Eleven quantum particles joined as a wheel with ten spokes: bounds from springs

Eleven distinguishable particles of mass 1, except that number 11 has mass 2, move in the three-dimensional continuum at zero total momentum. They are bonded along 1–2, 1–3, 1–4, 1–5, 1–6, 1–7, 1–8, 1–9, 1–10, 1–11, 2–3, 2–11, 3–4, 4–5, 5–6, 6–7, 7–8, 8–9, 9–10, 10–11, and H = Σpᵢ²/2mᵢ + Σ_bonds v(r), with ħ = 1. Bound the ground-state energy E for v = √r and v = r⁴.

Bounds are rounded outwards (lower ones down, upper ones up), and the constants in their formulas in the safe direction. Percentages come from the printed numbers.

If the kinetic energy is at least Σap², with each p conjugate to its bond, then E is at least the sum of the lowest levels e(a) of ap² + v. The naive split divides each particle's 1/2m equally among its bonds. Any springs kr²/2 on the bonds give a split that wastes nothing: if their ground state has ⟨r²⟩ = (3/2)D on a bond, then a = kD²/2 and p = Σₗ⟨rₗ·r⟩pₗ/⟨r²⟩ (optimized Hall–Post). In the tables D, a and e are rounded down in turn, and sums count each bond of a row. For k = 1 the normal modes' z = ω² solve (z² − 5z + 5)(z² − 7z + 11)(2z⁶ − 53z⁵ + 524z⁴ − 2517z³ + 6210z² − 7413z + 3300) = 0, and are 1.09, 1.38, 2.05, 2.38, 3.21, 3.62, 4.28, 4.62, 4.92, 11.0, so Σω = ΣD ≈ 18.6.
bonds | naive a | D | a
1–2, 1–10 | 1/20 + 1/6 = 13/60 | 0.87350 | 0.38150
1–3, 1–9 | 1/20 + 1/6 = 13/60 | 0.87384 | 0.38179
1–4, 1–8 | 1/20 + 1/6 = 13/60 | 0.87327 | 0.38130
1–5, 1–7 | 1/20 + 1/6 = 13/60 | 0.87307 | 0.38112
1–6 | 1/20 + 1/6 = 13/60 | 0.87303 | 0.38109
1–11 | 1/20 + 1/12 = 2/15 | 0.71642 | 0.25662
2–3, 9–10 | 1/6 + 1/6 = 1/3 | 1.03258 | 0.53311
2–11, 10–11 | 1/6 + 1/12 = 1/4 | 0.89040 | 0.39640
3–4, 8–9 | 1/6 + 1/6 = 1/3 | 1.03480 | 0.53540
4–5, 7–8 | 1/6 + 1/6 = 1/3 | 1.03494 | 0.53555
5–6, 6–7 | 1/6 + 1/6 = 1/3 | 1.03495 | 0.53556

For v = √r, scaling gives e(a) ≥ 1.83339 a^(1/5). The best springs obey k ∝ 1/D^(3/4), solved by iteration (0.1 s) and rounded.
bond | naive e | e at k = 1 | tuned k | D | a | e
1–2 (×2) | 1.350 | 1.51200 | 0.83 | 0.96607 | 0.38731 | 1.51658
1–3 (×2) | 1.350 | 1.51223 | 0.82 | 0.98450 | 0.39738 | 1.52438
1–4 (×2) | 1.350 | 1.51184 | 0.82 | 0.98649 | 0.39899 | 1.52562
1–5 (×2) | 1.350 | 1.51170 | 0.82 | 0.98656 | 0.39905 | 1.52566
1–6 | 1.350 | 1.51168 | 0.82 | 0.98656 | 0.39905 | 1.52566
1–11 | 1.225 | 1.39673 | 1 | 0.75859 | 0.28772 | 1.42905
2–3 (×2) | 1.471 | 1.61665 | 0.72 | 1.18414 | 0.50478 | 1.59909
2–11 (×2) | 1.389 | 1.52363 | 0.83 | 0.97426 | 0.39391 | 1.52171
3–4 (×2) | 1.471 | 1.61804 | 0.71 | 1.19968 | 0.51092 | 1.60297
4–5 (×2) | 1.471 | 1.61813 | 0.71 | 1.20103 | 0.51207 | 1.60369
5–6 (×2) | 1.471 | 1.61814 | 0.71 | 1.20113 | 0.51216 | 1.60374
Summing over bonds gives E ≥ 27.921 (naive), 30.99313 (k = 1) and 31.00159 (tuned k). Parabolas α + 0.282 kr²/2 that touch v lie above it, so envelope theory gives Σα + (3/2)Σω ≤ 19.692 + 24.689 × √0.282, and E ≤ 32.803. A Gaussian with variances sD has ⟨H⟩ ≤ 6.1721/s + 24.968 s^(1/4), so E ≤ 31.140 at s = 0.991. Write it as exp(−ρ²/4s). Any function of this hyperradius ρ sees at most −0.82295∇² + 10.736 √ρ in 30 dimensions, the operator that reproduces those terms, so E ≤ 31.123.
Thus 31.00159 ≤ E ≤ 31.123. Relative to the best upper bound, the three splits fall short by 10%, 0.42% and 0.39%, and the envelope misses by 5.4%. Tuning the springs closes 7% of the gap left at k = 1.

For v = r⁴, scaling gives e(a) ≥ 3.79967 a^(2/3). The best springs obey k ∝ D, solved by iteration (0.1 s) and rounded.
bond | naive e | e at k = 1 | tuned k | D | a | e
1–2 (×2) | 1.370 | 1.9986 | 0.87 | 0.92690 | 0.37372 | 1.9714
1–3 (×2) | 1.370 | 1.9996 | 0.87 | 0.91652 | 0.36540 | 1.9420
1–4 (×2) | 1.370 | 1.9979 | 0.87 | 0.91472 | 0.36397 | 1.9369
1–5 (×2) | 1.370 | 1.9973 | 0.87 | 0.91431 | 0.36364 | 1.9357
1–6 | 1.370 | 1.9972 | 0.87 | 0.91424 | 0.36358 | 1.9355
1–11 | 0.991 | 1.5344 | 0.74 | 0.78739 | 0.22939 | 1.4238
2–3 (×2) | 1.826 | 2.4981 | 1 | 1.05883 | 0.56056 | 2.5832
2–11 (×2) | 1.507 | 2.0503 | 0.89 | 0.94930 | 0.40102 | 2.0662
3–4 (×2) | 1.826 | 2.5053 | 1 | 1.05595 | 0.55751 | 2.5738
4–5 (×2) | 1.826 | 2.5057 | 1 | 1.05568 | 0.55723 | 2.5729
5–6 (×2) | 1.826 | 2.5058 | 1 | 1.05564 | 0.55718 | 2.5728
Summing over bonds gives E ≥ 30.943 (naive), 43.6488 (k = 1) and 43.6691 (tuned k). Parabolas α + 3.43 kr²/2 that touch v lie below it, so envelope theory gives Σα + (3/2)Σω ≥ −12.459 + 26.865 × √3.43, and E ≥ 37.295. A Gaussian with variances sD has ⟨H⟩ ≤ 6.7164/s + 283.98 s², so E ≤ 44.221 at s = 0.228. Functions of its hyperradius see at most −0.89552∇² + 0.29582 ρ⁴ in 30 dimensions, so E ≤ 44.129.
Thus 43.6691 ≤ E ≤ 44.129. Relative to the best upper bound, the three splits fall short by 30%, 1.1% and 1.0%, and the envelope misses by 15%. Tuning the springs closes 4% of the gap left at k = 1.